Exactly solvable pieces for the spin-1/2 Heisenberg model on the bilayer Union Jack lattice, J = (1, 1, 1, 1)

Spins 1/2 sit on the infinite bilayer Union Jack lattice. Its 2D cell has four sites (A1, A2, B1, B2), and A1(1,0) is A1 shifted by (1,0) cells. Each cell's 14 bonds form four symmetry classes:
class 1, J₁ = 1: A1–A1(1,0), A1–A1(0,1), A2–A2(1,0), A2–A2(0,1) (in a layer, making separate nets)
class 2, J₂ = 1: A1–B1, A1–B1(−1,0), A1–B1(0,−1), A1–B1(−1,−1), A2–B2, A2–B2(−1,0), A2–B2(0,−1), A2–B2(−1,−1) (in a layer, making separate nets)
class 3, J₃ = 1: A1–A2 (rungs, making dimers)
class 4, J₄ = 1: B1–B2 (rungs, making dimers)
H = Σ J Sᵢ·Sⱼ counts each bond once, with ħ = 1. Bound the ground-state energy per site, e.

Decimal bounds are rounded outwards (lower ones down, upper ones up). Gaps and percentages come from the printed numbers.

Let cₖ be the mean of ⟨S·S⟩ over class k. The classes have 1, 2, 1/4 and 1/4 bonds per site, so e = c₁ + 2c₂ + (1/4)c₃ + (1/4)c₄. An operator inequality on a small piece, averaged over its symmetry copies, constrains c₁, c₂, c₃ and c₄ in any state. Minimizing e under such constraints gives a lower bound. A piece's sites are numbered as listed, and a sum of spins shares its letter with its quantum number.

Single bonds allow −3/4 ≤ c₁, c₂, c₃, c₄ ≤ 1/4, so e ≥ −21/8, with the optimum c = (−3/4, −3/4, −3/4, −3/4).

Stars.
(a) On the five-arm star {B1, A1, B2, A1(1,0), A1(0,1), A1(1,1)}, K = S₂+…+S₆ and T = S₁+K give S₁·K = (1/2)T(T+1) − (1/2)K(K+1) − 3/8, with minimum −7/4 at (K, T) = (5/2, 2) (next −5/4 at (3/2, 1), then −3/4 at (1/2, 0)). Its bonds 1–2, 1–4, 1–5, 1–6 (class 2) and 1–3 (class 4) give 4c₂ + c₄ ≥ −7/4, which the last optimum's −15/4 violates.
(b) On the nine-arm star {A1, A2, B1, A1(1,0), A1(−1,0), A1(0,1), A1(0,−1), B1(−1,0), B1(0,−1), B1(−1,−1)}, K = S₂+…+S₁₀ and T = S₁+K give S₁·K = (1/2)T(T+1) − (1/2)K(K+1) − 3/8, with minimum −11/4 at (K, T) = (9/2, 4) (next −9/4 at (7/2, 3), then −7/4 at (5/2, 2)). Its bonds 1–4, 1–5, 1–6, 1–7 (class 1), 1–3, 1–8, 1–9, 1–10 (class 2) and 1–2 (class 3) give 4c₁ + 4c₂ + c₃ ≥ −11/4, which the last optimum's −27/4 violates.
By (a) and (b), e = (1/4)(4c₂ + c₄) + (1/4)(4c₁ + 4c₂ + c₃) ≥ −7/16 − 11/16 = −9/8, now at c = (−3/8, −1/4, −1/4, −3/4).

Simplices gain nothing, as c = (−1/4, −1/4, −3/4, −3/4) has the same energy and satisfies the earlier ones and the one inequality kept for these pieces: c₁ + 2c₂ ≥ −3/4, from equal weights on the triangle {A1, B1, A1(0,1)}.

Complete multipartite pieces gain nothing, as c = (−1/4, −1/4, −3/4, −3/4) still satisfies all 6 inequalities kept for these pieces, which aren't listed here.

Pieces with weighted inner bonds.
(c) On the 5-site piece {A1, A2, B1, A1(1,0), A1(0,1)}, K = S₄+S₅, L = S₃+K, M = S₂+L and T = S₁+M give 3S₁·M + S₃·K = (3/2)T(T+1) − (3/2)M(M+1) + (1/2)L(L+1) − (1/2)K(K+1) − 3/2, with minimum −4 at (K, L, M, T) = (1, 1/2, 1, 1/2) and (1, 3/2, 2, 3/2) (next −3 at (0, 1/2, 1, 1/2)). Its bonds 1–4, 1–5 (class 1), 1–3, 3–4, 3–5 (class 2) and 1–2 (class 3), counted with their weights, give 6c₁ + 5c₂ + 3c₃ ≥ −4, which the last optimum's −5 violates.
(d) The 5-site piece {A1, A2, A1(1,0), B1, B1(0,−1)} has the levels of (c). Its bonds 1–3 (class 1), 1–4, 1–5, 3–4, 3–5 (class 2) and 1–2 (class 3), counted with their weights, give 3c₁ + 8c₂ + 3c₃ ≥ −4, which the last optimum's −5 violates.
(e) On the 6-site piece {B1, B2, A1, A1(0,1), A1(1,0), A1(1,1)}, K = S₃+S₄, L = S₅+S₆, M = S₂+K+L and T = S₁+M give 2S₁·M + S₅·S₆ + S₃·S₄ = T(T+1) − M(M+1) + (1/2)L(L+1) + (1/2)K(K+1) − 9/4, with minimum −3 at (K, L, M, T) = (0, 0, 1/2, 0), (0, 1, 3/2, 1) and (1, 1, 5/2, 2) (next −2 at (0, 1, 1/2, 0) and (1, 1, 3/2, 1)), up to swapping like groups of sites. Its bonds 3–4, 5–6 (class 1), 1–3, 1–4, 1–5, 1–6 (class 2) and 1–2 (class 4), counted with their weights, give 2c₁ + 8c₂ + 2c₄ ≥ −3, which the last optimum's −4 violates.
(f) On the four-triangle windmill {A1, B1, A1(1,0), A1(−1,0), B1(−1,−1), A1(0,1), B1(−1,0), A1(0,−1), B1(0,−1)}, K = S₂+S₃, L = S₄+S₅, M = S₆+S₇, N = S₈+S₉, P = K+L+M+N and T = S₁+P give 2S₁·P + S₈·S₉ + S₆·S₇ + S₄·S₅ + S₂·S₃ = T(T+1) − P(P+1) + (1/2)N(N+1) + (1/2)M(M+1) + (1/2)L(L+1) + (1/2)K(K+1) − 15/4, with minimum −4 at (K, L, M, N, P, T) = (0, 0, 0, 1, 1, 1/2), (0, 0, 1, 1, 2, 3/2), (0, 1, 1, 1, 3, 5/2) and (1, 1, 1, 1, 4, 7/2) (next −3), up to swapping like groups of sites. Its four class-1 and eight class-2 bonds, counted with their weights, give 8c₁ + 12c₂ ≥ −4, which the last optimum's −5 violates.
By (c), (d), (e) and (f), e = (1/18)(6c₁ + 5c₂ + 3c₃) + (1/36)(3c₁ + 8c₂ + 3c₃) + (1/8)(2c₁ + 8c₂ + 2c₄) + (1/24)(8c₁ + 12c₂) ≥ −2/9 − 1/9 − 3/8 − 1/6 = −7/8, now at c = (−1/5, −1/5, −3/5, −1/2).

Trial states give upper bounds.
Put A2 and B1 down and A1 and B2 up in every cell. Then 0 of 4, 8 of 8, 1 of 1 and 1 of 1 bonds are antiparallel, so c = (1/4, −1/4, −1/4, −1/4) and e ≤ −3/8 = −0.375.
On each antiparallel bond, with i up and j down, now apply exp(−2iθ SˣᵢSʸⱼ), and write s = sin θ, u = cos θ. These gates commute, and a partner of spin S shortens a site's mean spin by u^(2S). Summing 2S over a site's partners gives m = 5. With g = uᵐ⁻¹, a gated bond's ⟨S·S⟩ is multiplied by gᵢgⱼ + s(gᵢ + gⱼ), and any other's by u^(2S) for each partner that its ends don't share:
  c₁ = (1/4)u⁶
  c₂ = −(1/4)u⁸ − (1/2)su⁴
  c₃ = −(1/4)u⁸ − (1/2)su⁴
  c₄ = −(1/4)u⁸ − (1/2)su⁴
At s = 0.27, c ≈ (0.19921, −0.30073, −0.30073, −0.30073) and e ≤ −0.5526.
Or isolate the square {A1, B2, A2, B1}, repeated in every cell. Rotation-averaged ground states make all other bonds vanish. On {A1, B2, A2, B1}, K = S₁+S₂, L = S₃+S₄ and T = K+L give K·L = (1/2)T(T+1) − (1/2)L(L+1) − (1/2)K(K+1), with minimum −2 at (K, L, T) = (1, 1, 0). So e ≤ (−2)/4 = −1/2 = −0.5.

Each row keeps the pieces above it, except in the last column. Gaps run from the exact fractions above to the −0.5526 of the gated state, relative to its magnitude.
pieces added | inequalities kept for these pieces (the strongest for each left side) | e ≥ | gap | e ≥ from these and single bonds
single bonds | 8 | −2.6250 | 375% | −2.6250
stars | 23 | −1.1250 | 104% | −1.1250
simplices | 1 | −1.1250 | 104% | −1.1250
complete multipartite pieces | 6 | −1.1250 | 104% | −1.2500
pieces with weighted inner bonds | 48 | −0.8750 | 58% | −0.8750
The last column also rests on:
  2c₂ + c₃ + c₄ ≥ −2, from equal weights on the square {A1, B2, A2, B1} (opposite corners first)
  4c₂ ≥ −2, from equal weights on the square {A1, A1(1,0), B1, B1(0,−1)} (opposite corners first)
  4c₁ + 4c₂ ≥ −2, from equal weights on the square pyramid {B1, A1, A1(1,1), A1(1,0), A1(0,1)}
  for simplices, e = (1/4)c₃ + (1/4)c₄ + (c₁ + 2c₂) ≥ −3/16 − 3/16 − 3/4 = −9/8
  for complete multipartite pieces, e = (1/4)(2c₂ + c₃ + c₄) + (1/8)(4c₂) + (1/4)(4c₁ + 4c₂) ≥ −1/2 − 1/4 − 1/2 = −5/4
Of the inequalities kept in all rows together, 68 aren't printed above, as no bound in the table needs them.

So −0.8750 ≤ e ≤ −0.5526. The gated state leaves slack 2.7894 in (c), 1.2896 in (d), 0.3911 in (e) and 1.9849 in (f). Multiplied by 1/18, 1/36, 1/8 and 1/24, that is 48%, 11%, 15% and 26% of the gap of 0.3224. With e ≤ −0.5526, single bonds and the lettered inequalities force −0.500 ≤ c₂ ≤ 0.217.

Varying J₂ alone also uses:
  4c₂ + c₃ ≥ −7/4, from equal weights on the five-arm star {A1, A2, B1, B1(−1,0), B1(0,−1), B1(−1,−1)}
  4c₁ + c₃ ≥ −7/4, from equal weights on the five-arm star {A1, A2, A1(1,0), A1(−1,0), A1(0,1), A1(0,−1)}
  2c₁ + 8c₂ ≥ −5/2, from weights 2 (1–2, 1–3, 1–4, 1–5) and 1 (2–3, 4–5) on the bow tie {B1, A1, A1(0,1), A1(1,0), A1(1,1)}
  4c₁ + 8c₂ + 2c₄ ≥ −7/2, from weights 2 (1–2, 1–3, 1–4, 1–5, 1–6) and 1 (3–5, 3–6, 4–5, 4–6) on the 6-site piece {B1, B2, A1, A1(1,1), A1(1,0), A1(0,1)}
The bound is then a broken line:
J₂ | optimal c | e ≥
0 to 17/24 | (−5/17, −7/68, −39/68, −3/4) | −5/8 − (7/34)J₂
17/24 to 43/48 | (−1/4, −1/6, −5/9, −7/12) | −77/144 − (1/3)J₂
43/48 to 29/24 | (−1/5, −1/5, −3/5, −1/2) | −19/40 − (2/5)J₂
29/24 to 11/6 | (−1/20, −3/10, −29/60, −1/4) | −7/30 − (3/5)J₂
11/6 to 2 | (0, −5/16, −1/2, −1/4) | −3/16 − (5/8)J₂